The local spin of Se in hydrogen selenide from energy bounds alone

Hydrogen selenide, H₂Se, lies in the yz plane, with z pointing from Se along the bisector of its two equal bonds. It has Se–H = 1.48 Å and ∠HSeH = 91°. Ĥ is the Coulomb Hamiltonian of 8 electrons (28 more are frozen) in 6 orbitals: 8a₁² 4b₂² 9a₁² 4b₁² of Hartree–Fock (RHF) in cc-pVDZ, and the 2 virtual combinations closest to the STO-3G space. Its rounded integrals define a finite-basis problem, not the continuum one. Energies are in mEh, with totals counted from E(RHF) = −2400.971 Eh. The Fock levels are 8a₁ −925 (77% on Se), 4b₂ −547 (53% on H), 9a₁ −474 (76% on Se), 4b₁ −356 (100% on Se), 5b₂ 288 (52% on Se) and 10a₁ 380 (54% on H). Percentages are uncertified weights of orbitals on sets of like atoms and, below, of vectors in excitations i → a of the RHF determinant (only the largest are listed).

ψ is the lowest of 37 ¹A₁ states (in C₂v), and A is the local spin of Se, S² of the electrons in its valence atomic orbitals. Operators are projected on these states. Atomic orbitals are the valence STO-3G functions, projected on the active orbitals and Löwdin-orthogonalized. Enclose ⟨A⟩ in ψ from the concavity of the lowest energy of Ĥ + λA, using a sharp floor under the second level and these trial states, found anew at each λ in fixed orbitals: Ritz vectors in the Hartree–Fock determinant's Krylov spaces. Bounds are rounded outwards. Widths are taken from the printed bounds; other table entries, intermediate steps and diagnostics use unrounded values.

As exceptions, the worked example's bounds on ⟨A⟩, its δ, each λ* and ratios quoted in the text come from the printed numbers. The Ritz bound U is rounded up, and Temple's L down.

The RHF value is 0.747. A's spectrum lies between A₋ = 0 and A₊ = 2. With ψ as a trial state, the lowest ¹A₁ level of Ĥ + λ(A − 0.75) obeys E₀(λ) ≤ E₀(0) + λ(⟨A⟩ − 0.75). So ⟨A⟩ is enclosed by a Ritz bound U ≥ E₀(0) and Temple's L = E − σ²/(β − E) ≤ E₀(±λ), where E and σ are a trial state's mean energy and spread. β is the second level (at λ = 0, 50% 9a₁ → 10a₁) rounded down, and is proved by an untimed Cholesky factorization after lifting the lowest state. λ is in mEh.

Krylov 4 (4 functions) has U = −34.619. At λ = 20, L = −31.2317 − 7.7837²/(473 + 31.2317) ≈ −31.352, so ⟨A⟩ ≥ 0.75 + (−31.352 + 34.619)/20 ≈ 0.913. At λ = −20, L = −38.4451 − 9.4427²/(483 + 38.4451) ≈ −38.617, so ⟨A⟩ ≤ 0.75 + (−34.619 + 38.617)/20 ≈ 0.950.
λ | E | σ | β | L | ⟨A⟩
−100 | −58.234 | 14.8 | 493 | −58.634 | ≤ 0.991
−50 | −45.016 | 11.3 | 489 | −45.256 | ≤ 0.963
−20 | −38.445 | 9.44 | 483 | −38.617 | ≤ 0.950
−10 | −36.477 | 8.92 | 481 | −36.632 | ≤ 0.952
−5 | −35.535 | 8.68 | 480 | −35.682 | ≤ 0.963
0 | −34.620 | 8.46 | 479 | −34.760 | –
5 | −33.732 | 8.26 | 477 | −33.866 | ≥ 0.900
10 | −32.872 | 8.08 | 476 | −33.000 | ≥ 0.911
20 | −31.232 | 7.78 | 473 | −31.352 | ≥ 0.913
50 | −26.955 | 7.48 | 464 | −27.069 | ≥ 0.901
100 | −21.920 | 8.47 | 447 | −22.073 | ≥ 0.875

Summed over excited states, the uncertified curvature −E₀″(0) is χ = 2×0.444²/812 (35% 9a₁² → 5b₂²) + 2×0.363²/1006 (31% 9a₁² → 5b₂²) + 2×0.150²/1136 (33% 9a₁² → 10a₁²) + 2×0.252²/1152 (35% 4b₂² → 10a₁²) + … ≈ 0.00111. If the uncertainty δ = U − L(0) = 0.141 and χ stayed constant, ±λ would give a width of 2δ/λ + χλ, which is least, 0.035, at λ* = √(0.282/0.00111) ≈ 16. Of the actual 0.037, rounding aside, about 61% comes from curvature, 20% from the errors of L and the rest from the error of U. Upper bounds E cannot replace L: doing so at λ = ±0.5 would claim [0.93001, 0.93055], and miss the true 0.93099.

For each trial space, trying round λ in a range set by λ*, the excitation gap and A's spread, and with the width in units of 0.184, the distance from RHF's 0.747 to the uncertified true 0.931:
trial | dimension | ms each | δ | λ* | best λ tried | lower | upper | width
RHF | 1 | <0.1 | 86 | 390 | ±200 | 0.5 | 1.9 | 7.6
Krylov 2 | 2 | 0.5 | 8.1 | 120 | ±100 | 0.81 | 1.12 | 1.7
Krylov 4 | 4 | 0.7 | 0.14 | 16 | ±20 | 0.913 | 0.950 | 0.20
Krylov 6 | 6 | 1 | 0.0062 | 3.3 | ±5 | 0.9270 | 0.9351 | 0.044
Krylov 8 | 8 | 1 | 0.00015 | 0.52 | ±0.5 | 0.9304 | 0.9316 | 0.0065

From Krylov 4 to Krylov 8, δ shrinks 930-fold and the width 31-fold. The RHF value, 0.74706, is first excluded by Krylov 2, and Krylov 8 proves that correlation in this space raises ⟨A⟩ by 0.1833 to 0.1846.

Varying Se–H, with new orbitals but λ kept near its best value above, Krylov 8 gives:
Se–H | RHF value | β − U | δ | λ | lower | upper
1.30 Å | 0.75 | 634 | 4.9×10⁻⁵ | ±0.5 | 0.88974 | 0.89036
1.48 Å | 0.75 | 514 | 0.00015 | ±0.5 | 0.9304 | 0.9316
1.70 Å | 0.75 | 393 | 0.00075 | ±1 | 0.9964 | 0.9996
2.00 Å | 0.75 | 272 | 0.0034 | ±2 | 1.1154 | 1.1245
2.40 Å | 0.75 | 165 | 0.059 | ±2 | 1.296 | 1.367

So ⟨A⟩ rises at each step from 1.30 Å to 2.40 Å.